The quadrupole moment Θ_xx of acridine from density matrices under an energy cap

Acridine, C₁₃H₉N, has the SMILES c1ccc2nc3ccccc3cc2c1, whose order numbers its heavy atoms. It is held planar, with these (y, z) in Å and their images under y → −y: C1 (−3.64, 0.57), C2 (−3.59, −0.86), C3 (−2.38, −1.51), C4 (−1.15, −0.78), N5 (0, −1.47), C10 (2.49, 1.31), C11 (1.21, 0.66), C12 (0, 1.36). Hydrogens lie on the outer bisectors, with C–H = 1.09 Å. Ĥ is the Coulomb Hamiltonian of 8 of its 14 valence π electrons (86 electrons in all are frozen) in 8 orbitals: π₄² π₅² π₆² π₇² of Hartree–Fock (RHF) in 6-31G, and the lowest 4 of the 7 virtual π combinations closest to the STO-3G space. Its rounded integrals define a finite-basis problem, not the continuum one. Energies are in mEh, with totals counted from E(RHF) = −551.783 Eh. The Fock levels are π₄ −415 (20% on C12), π₅ −349, π₆ −318 (16% each on C11 and C13), π₇ −276 (15% on N5), π₈ 112 (22% on C12), π₉ 188 (16% each on C4 and C6), π₁₀ 233 and π₁₁ 293 (17% on N5). Percentages are uncertified weights of orbitals on atoms and, below, of vectors in excitations i → a of the RHF determinant (only the largest are listed).

ψ is the lowest of 900 ¹A₁ states (in C₂v), and A is the quadrupole moment Θ_xx, ½Σq(3x² − r²) over all charges q, about the centre of nuclear charge (in ea₀²). Operators are projected on these states. Enclose ⟨A⟩ in ψ by semidefinite programs over the 580 elements of the one- and two-electron density matrices, given the electron number N, the spin S and an upper bound U on the energy. Bounds are rounded outwards. Widths are taken from the printed bounds; other table entries, intermediate steps and diagnostics use unrounded values.

The one-electron matrix of A has the rounded eigenvalues 3.48, 5.76, 6.23, 7.68, 14.75, 18.13, 18.62, 19.18, and the nuclei and frozen electrons add −110.86. Filling the unrounded ones from either end with 4 pairs gives A₋ = −64.6 ≤ A ≤ A₊ = 30.6. Shell by shell, RHF gives −110.855 (nuclei and frozen electrons) + 2×12.569 (π₄) + 2×13.383 (π₅) + 2×10.494 (π₆) + 2×12.357 (π₇) ≈ −13.25. Every state has ⟨O†O⟩ ≥ 0 for O ~ aa (D), a†a† (Q) and a†a (G), and ⟨O†O + OO†⟩ ≥ 0 for aaa (T1) and a†aa (T2). For O ~ a†a that keep its spin and spatial symmetry, the eigenstate ψ also obeys 12 Brillouin equations ⟨[Ĥ, O]⟩ = 0 (B) and, being the lowest, stability, ⟨[O†, [Ĥ, O]]⟩ ≥ 0 (St). So ⟨A⟩ lies between the extremes of A over all density matrices that pass these tests and have ⟨Ĥ⟩ ≤ U; no gap is needed. With U = −46.35, from full CI, verified dual solutions give these intervals, whose widths are in units of 0.0830, the distance from RHF's −13.2469 to the uncertified true −13.1639:
conditions | largest block | seconds | energy ≥ | ⟨A⟩ | width
D and occupations ≤ 2 | 20 | 0.32 | −1623 | [−55.0, 30.6] | 1000
DQ | 20 | 0.36 | −415 | [−28.9, −0.5] | 340
DQG | 32 | 0.77 | −58 | [−17.2, −9.4] | 94
DQG + B | 32 | 0.71 | −58 | [−14.1, −12.5] | 19
DQG + T1 + T2 | 256 | 25 | −46.72 | [−13.9, −12.4] | 18
DQG + T1 + T2 + B | 256 | 25 | −46.72 | [−13.27, −13.07] | 2.4

B removes 79% of the DQG width. It cannot raise the energy bound, since the relaxed set is closed under orbital rotations. T1 and T2 take the distance from that bound to U from 11.65 to 0.37, for which a square-root law predicts a width of 7.8×√(0.37/11.65) ≈ 1.4; it is 1.5. Keeping occupations between 0 and 2, DQG + B gives [−14.5, −12.3] without D, [−14.4, −12.3] without Q and [−24.4, −7.0] without G.

On states of this N and S, with the squares O†O sorted by O's spin, the DQG certificates read, with rounded multipliers, A + 17.2 ⪰ 0.176(U − Ĥ) + squares, whose mean in ψ includes 57% from singlet G, 19% from triplet G and 8.7% from singlet Q; and −9.4 − A ⪰ 0.178(U − Ĥ) + squares, whose mean in ψ includes 58% from singlet G, 18% from triplet G and 8.8% from singlet Q. DQG's extreme one-electron density matrices (uncertified) differ most in:
element | of A | at the minimum | in ψ | at the maximum
π₆–π₁₀ | 5.89 | −0.090 | 0.016 | 0.133
π₅–π₉ | 6.02 | −0.141 | −0.021 | 0.080
π₄–π₈ | 4.47 | −0.081 | 0.015 | 0.112
π₇–π₁₁ | 2.03 | −0.056 | −0.011 | 0.025
The minimum has |⟨[Ĥ, O]⟩| = 130 for the rotation of π₅ into π₉, and a violated doublet T2 condition, led by a†(π₈) a(π₁₁) a(π₇). The maximum has |⟨[Ĥ, O]⟩| = 130 for the rotation of π₆ into π₁₀, and a violated doublet T2 condition, led by a†(π₆) a(π₄) a(π₈).

Looser caps give these intervals, beside the extremes over genuine states under the same cap:
cap U | all ¹A₁ states (uncertified) | DQG | DQG + B | DQG + B + St
none | – | [−64.6, 30.6] | [−47.3, 12.9] | [−32.6, 1.3]
0 (RHF) | [−21.1, −5.2] | [−22.1, −4.4] | [−15.6, −11.4] | [−15.6, −11.4]
−44.1 (CISD) | [−14.9, −11.4] | [−17.5, −9.0] | [−14.2, −12.4] | [−14.2, −12.4]
−46.35 (full CI) | [−13.29, −13.04] | [−17.2, −9.4] | [−14.1, −12.5] | [−14.1, −12.5]

Under the RHF and CISD caps, DQG + B gives a narrower interval than perfect knowledge of which density matrices belong to states would. With no cap, B and St leave 36% of DQG's interval, and B alone 63%. Every interval contains the RHF value, −13.247, so the direction of the correlation shift is not decided. ⟨A⟩ is negative, as DQ is the first to prove.